Nucleation of superconductivity in a film in a stepped magnetic field

The linearized Ginzburg–Landau operator H = −∂²/∂x² + (−i∂/∂y − A(x))² + V(x) acts in the continuum strip, with ψ = 0 at x = 0 and ∂ψ/∂x = 0 at x = 1.5. The field B = A′ is 0 for 0 < x < 1 and 0.5 for 1 < x < 1.5, and A(0) = 0. V is −0.5 for 1 < x < 1.5, and otherwise 0. Enclose E, the bottom of the spectrum.

Bounds are rounded outwards (lower ones down, upper ones up), and the parabolas' minima are rounded down. Gaps come from the printed numbers.

Here A = 0 and ½x − 0.5 in turn. For ψ = e^(iky)f(x), the potential for f is (A − k)² + V, with lowest level E(k).

From above, take f = 4x − x² on 0 < x < 1.5.
x | ∫f² | ∫f′² | ∫Af² | ∫A²f²
0 to 1 | 53/15 | 28/3 | 0 | 0
1 to 1.5 | 2813/480 | 7/6 | 3017/3840 | 7267/53760
The best k is ⟨A⟩ ≈ 0.0836, with energy 1.1178 + 0.0144 − 0.0070 − 0.3119 (the last from V), so E ≤ 0.814.

A ranges from 0 to 0.25, and beyond those k the potential only rises. In between, E(k) − k² is a minimum of functions linear in k, so it's concave and lies above its chords. Fine step potentials bound E(k) at each node:
k | E(k) ≥ | parabola below E back to the last node (rounded) | its minimum
0 | 0.801 | – | –
0.25 | 0.822 | k² − 0.1660k + 0.8010 | 0.794 at 0.08
The weakest stretch, 0 to 0.25, gives E ≥ 0.794.

Finite elements at k = 0.083 give E ≤ 0.794295. Adding nodes where the bound is weakest, with each E(k) bounded to five places:
nodes | weakest k | lower | gap/max abs(B) | seconds
2 | 0.08 | 0.794251 | 8.8e-5 | 0.03
3 | 0.08 | 0.794280 | 3.0e-5 | 0.04
With 3 nodes, the parabolas stay above the unrounded upper bound outside [0, 0.25], so any minimizing k lies there.

At k = 0.083, ⟨x⟩ ≈ 1.07, ⟨(A − k)²⟩ ≈ 0.00722 and E″ ≈ 2.0, and the regions hold 0.3709 and 0.6291 of the state (uncertified).